Casimir bounds for Fe₁₂ as a ring of 12 with second-neighbour bonds

All 12 sites are Fe³⁺ (s = 5/2). H = Σ J Sᵢ·Sⱼ over 24 bonds (model values, cm⁻¹):
J = 20 on 1–2, 1–12, 2–3, 3–4, 4–5, 5–6, 6–7, 7–8, 8–9, 9–10, 10–11, 11–12
J = 10 on 1–3, 1–11, 2–4, 2–12, 3–5, 4–6, 5–7, 6–8, 7–9, 8–10, 9–11, 10–12
Bound E₀, the lowest of its 2.2×10⁹ energies, by splitting H into solvable pieces.

Bounds are rounded outwards (lower ones down, upper ones up). Gaps, the slack and its shares come from the printed numbers.

If H is a sum of pieces, E₀ is at least the sum of their lowest eigenvalues. S(A) sums the spins on the sites A, so S(A)² = Σ s(s+1) + 2Σ Sᵢ·Sⱼ. Two such spins of sizes a and b, coupled to c (written a ⊗ b → c), have S(A)·S(B) = [c(c+1) − a(a+1) − b(b+1)]/2. Images are under the 24 symmetries generated by (2 12)(3 11)(4 10)(5 9)(6 8) and (1 2 3 4 5 6 7 8 9 10 11 12).

Minimizing each bond, E₀ ≥ −12×20×(5/2)×(5/2 + 1) − 12×10×(5/2)×(5/2 + 1) = −3150. That would need S₁·S(2,3,11,12) = −4×8.75 = −35, below its minimum −27.5.

A star is a site with some of its neighbours. A linear program shares the couplings among stars:
  5 S₁·S(2,3,12) ≥ −5×(5/2)×(15/2 + 1) = −106.25 [24 images]
Pairs in several pieces get their full J: 4×5 = 20 on 1–2; 2×5 = 10 on 1–3 (and pairs equivalent by symmetry). So E₀ ≥ −24×106.25 = −2550. No weights do better: ⟨Sᵢ·Sⱼ⟩ = −7.5 on 1–2, 1–12, 2–3, 3–4, 4–5, 5–6, 6–7, 7–8, 8–9, 9–10, 10–11, 11–12; −6.25 on 1–3, 1–11, 2–4, 2–12, 3–5, 4–6, 5–7, 6–8, 7–9, 8–10, 9–11, 10–12 obeys all such inequalities at this energy. But it makes S(1,2,3)² = 26.25 + 2×(−2×7.5 − 6.25) = −16.25, below its minimum 0.75.

Adding triangles:
  5 S(1,2,3)² ≥ 5×(1/2)×(3/2) = 3.75 [12 images]
Pairs in several pieces get their full J: 2×10 = 20 on 1–2 (and pairs equivalent by symmetry). Subtract the squares' s(s+1) terms, 180×8.75 = 1575. So E₀ ≥ 12×3.75 − 1575 = −1530. Bicliques such as S(1,2)·S(3,12) gain nothing.

S(A)², S(B)² and S(A)·S(B) commute, so mixed pieces are solvable too, bonded or not:
  5 S(1,2)·S(3,12) + 5 S(1,2)² is least at 3 ⊗ 5 → 2: 5×(−18) + 5×12 = −30 [12 images]
Pairs in several pieces get their full J: 10 + 2×5 = 20 on 1–2; 2×5 = 10 on 1–3 (and pairs equivalent by symmetry). Subtract the squares' s(s+1) terms, 120×8.75 = 1050. So E₀ ≥ −12×30 − 1050 = −1410.

Any state's mean energy bounds E₀ from above. A collinear state with 2, 5, 8, 11 down frustrates 1–3, 1–12, 3–4, 4–6, 6–7, 7–9, 9–10, 10–12 and gives −8×125 − 8×62.5 + 4×62.5 + 4×125 = −750. In a coupled state Sᵢ acts as gᵢS(A) (projection theorem), with g = 1 at first. Joining A to B adds the energy K times the product S(A)·S(B), where K = Σ J gᵢgⱼ over the bonds between them:
  Align S(1,10) to 5: g = 1/2.
  Align S(2,11) to 5: g = 1/2.
  Align S(3,9) to 5: g = 1/2.
  Align S(4,7) to 5: g = 1/2.
  Align S(5,8) to 5: g = 1/2.
  S(4,7) with S(5,8), 5 ⊗ 5 → 5: product (30 − 30 − 30)/2 = −15, K = 2×20×(1/2)×(1/2) + 10×(1/2)×(1/2) = 12.5, energy −187.5; g scales by 1/2 and 1/2.
  S(4,5,7,8) with S₆, 5 ⊗ 5/2 → 5/2: product (8.75 − 30 − 8.75)/2 = −15, K = 2×10×(1/4) + 2×20×(1/4) = 15, energy −225; g scales by (30 − 15)/8.75 = 12/7 and −5/7.
  S(3,9) with S(4…8), 5 ⊗ 5/2 → 5/2: product (8.75 − 30 − 8.75)/2 = −15, K = 2×20×(3/7)×(1/2) + 2×10×(3/7)×(1/2) = 90/7, energy −1350/7; g scales by (30 − 15)/8.75 = 12/7 and −5/7.
  S(3…9) with S₁₂, 5/2 ⊗ 5/2 → 5: product (30 − 8.75 − 8.75)/2 = 6.25, K = 0, energy 0; g scales by 1/2 and 1/2.
  S(2,11) with S(3…9,12), 5 ⊗ 5 → 5: product (30 − 30 − 30)/2 = −15, K = 20×(3/7)×(1/2) + 10×(−15/98)×(1/2) + 10×(1/2)×(1/2) + 10×(3/7)×(1/2) + 20×(1/2)×(1/2) = 645/49, energy −9675/49; g scales by 1/2 and 1/2.
  S(1,10) with S(2…9,11,12), 5 ⊗ 5 → 0: product (0 − 30 − 30)/2 = −30, K = 3×20×(1/4)×(1/2) + 10×(3/14)×(1/2) + 2×10×(1/4)×(1/2) + 10×(−15/196)×(1/2) + 20×(3/14)×(1/2) = 2515/196, energy −37725/98.
So E₀ ≤ −187.5 − 225 − 1350/7 − 9675/49 − 37725/98 = −58200/49, with S = 0.

method | certified E₀ | relative gap to −1328.5
24 bonds | ≥ −3150.0 | 137%
+ 132 stars | ≥ −2550.0 | 92%
+ 12 triangles | ≥ −1530.0 | 15%
+ 12 bicliques | ≥ −1530.0 | 15%
12 pieces as above | ≥ −1410.0 | 6.1%
SDP, ⟨O†O⟩ ≥ 0 for O linear in the spins (6 moments, <0.1 s) | ≥ −1575.1 | 19%
SDP, O quadratic (126 moments, 0.1 s) | ≥ −1350.7 | 1.7%
collinear | ≤ −750.0 | 44%
coupled | ≤ −1187.7 | 11%
matrix-product state (80 multiplets kept, S = 0, 3 s) | ≤ −1328.5 | 0

Uncertified ⟨Sᵢ·Sⱼ⟩, averaged over images, in the matrix-product state (coupled state in brackets): −4.04 (−3.57) on 1–2, −2.98 (−2.76) on 1–3. The last split's slack, −1328.5 + 1410 = 81.5, divides among its pieces by how far their means in that state (from unrounded correlations) exceed their minima:
piece | mean | minimum | share with images
5 S(1,2)·S(3,12) + 5 S(1,2)² | −23.2 | −30 | 100%